Three proposed lower bounds for 7 electrons (5 up, 2 down) in a 3D trap

In the 3D continuum and in oscillator units, 7 electrons (5 up, 2 down) have H = Σ (pᵢ² + rᵢ²)/2 + Σ 6/rᵢⱼ, with 21 pairs. E is the lowest energy.
Test these claims.
(a) Use 1/r ≥ 3/(2·3.7) − r²/(2·3.7³). Each electron's 6 partners reduce its spring constant by 36/3.7³, and the terms rᵢ·rⱼ average to zero, so E ≥ (33/2)·√(1 − 36/3.7³) + 189/3.7.
(b) Add a neutralizing ball of radius 3.7. The field's energy is positive, so Σ 1/rᵢⱼ ≥ 0.9·7²/3.7 − Σ rᵢⱼ²/(2·3.7³), and E ≥ 3/2 + 15·√(1 − 42/3.7³) + 264.6/3.7.
(c) The oscillator shells give at least 33/2, and by convexity the classical potential energy is at least 189/42^(1/3), so E ≥ 33/2 + 189/42^(1/3).

Final and intermediate bounds are rounded outwards (lower ones down, upper ones up) unless marked otherwise, with their coefficients rounded in the safe direction. The gap comes from the printed bounds.

1. A determinant. Fill the unit oscillator's orbitals, labelled by Cartesian quanta: (0,0,0) (1,0,0) (0,1,0) (0,0,1) (1,0,1) for spin up; (0,0,0) (0,1,0) for spin down. The pair distribution follows from the form factors ⟨a|e^(ik·r)|b⟩, quoted without e^(−x/2), where x = k²/2. Each mode contributes the Laguerre polynomial Lₙ(y) on the diagonal, and the squared modulus (m!/n!)y^(n−m)[Lₘ^(n−m)(y)]² between m < n quanta, with y half the square of that component of k. The squared form factors between different orbitals average to x/3 for (0,0,0)(1,0,0), (0,0,0)(0,1,0), (0,0,0)(0,0,1); x²/15 for (0,0,0)(1,0,1), (1,0,0)(0,1,0), (1,0,0)(0,0,1), (0,1,0)(0,0,1); x/3 − 2x²/15 + x³/35 for (1,0,0)(1,0,1), (0,0,1)(1,0,1); x³/105 for (0,1,0)(1,0,1).
Averaged over directions, the square of the diagonal form factors' sum is 49 − 28x + 74x²/15 − 4x³/15 + x⁴/105.
Exchange removes the sum of all squared moduli, 5 + 19x²/15 + 2x³/105 + x⁴/105 (spin up) and 2 + x²/5 (spin down).
Halving the rest, Σ⟨e^(ik·rᵢⱼ)⟩ = (21 − 14x + 26x²/15 − x³/7)e^(−x). By Fourier transformation, xʲe^(−x) adds to ⟨rˢ⟩ the Gaussian's value times (−s/2)(1 − s/2)…(j − 1 − s/2).
In Σ⟨1/rᵢⱼ⟩ the powers of x count as 1, 1/2, 3/4, 15/8 times √(2/π), which gives (21 − 7 + 1.3 − 15/56)·√(2/π) ≤ 11.994.
No particle can lose a quantum, so the centre of mass is in its ground state, and the relative motion has the oscillator energy 6 + 9 = 15, half of it kinetic.

2. The upper bound. Stretching only the relative coordinates by t gives ⟨H⟩ ≤ 3/2 + 15/(2t²) + 15t²/2 + 71.964/t. At t = 1.75, E ≤ 68.05.

3. A bound that holds. 1/r is convex in r², so 1/r ≥ 3/(2d) − r²/(2d³) for any d > 0, which leaves a solvable oscillator. The sum of rᵢⱼ² is the particle number times the sum of squared distances from the centre of mass, so only the relative modes soften, to a frequency Ω. Here Ω² = 1 − 42/d³ and the constant is 189/d. Filling shells, the relative modes give at least 15Ω. At and near the optimized d:
d = 3.66: Ω = √(1 − 42/3.66³) ≥ 0.3786 and E ≥ 3/2 + 15·0.3786 + 189/3.66 ≥ 58.81
d = 4.6: Ω = √(1 − 42/4.6³) ≥ 0.7539 and E ≥ 3/2 + 15·0.7539 + 189/4.6 ≥ 53.89

4. The claims.
(a) comes to about 59.96, which the bounds here don't decide. The argument fails. Σ rᵢ·rⱼ over pairs can be as low as −Σ rᵢ²/2, which replaces 6 by 7 for the relative modes.
(b) comes to 79.21 (rounded down), and is false: the trial state lies at least 11.16 below it. The field's energy includes each electron's own, which has to be made finite by smearing and then subtracted. With balls, that takes off at least 0.9·7^(4/3)/3.7.
(c) comes to 70.87 (rounded down), and is false: the trial state lies at least 2.82 below it. Both numbers use the whole trap.

Result: 58.81 ≤ E ≤ 68.05. The gap is 17.9% of the trial energy's rise above the free level, 68.05 − 33/2 = 51.55.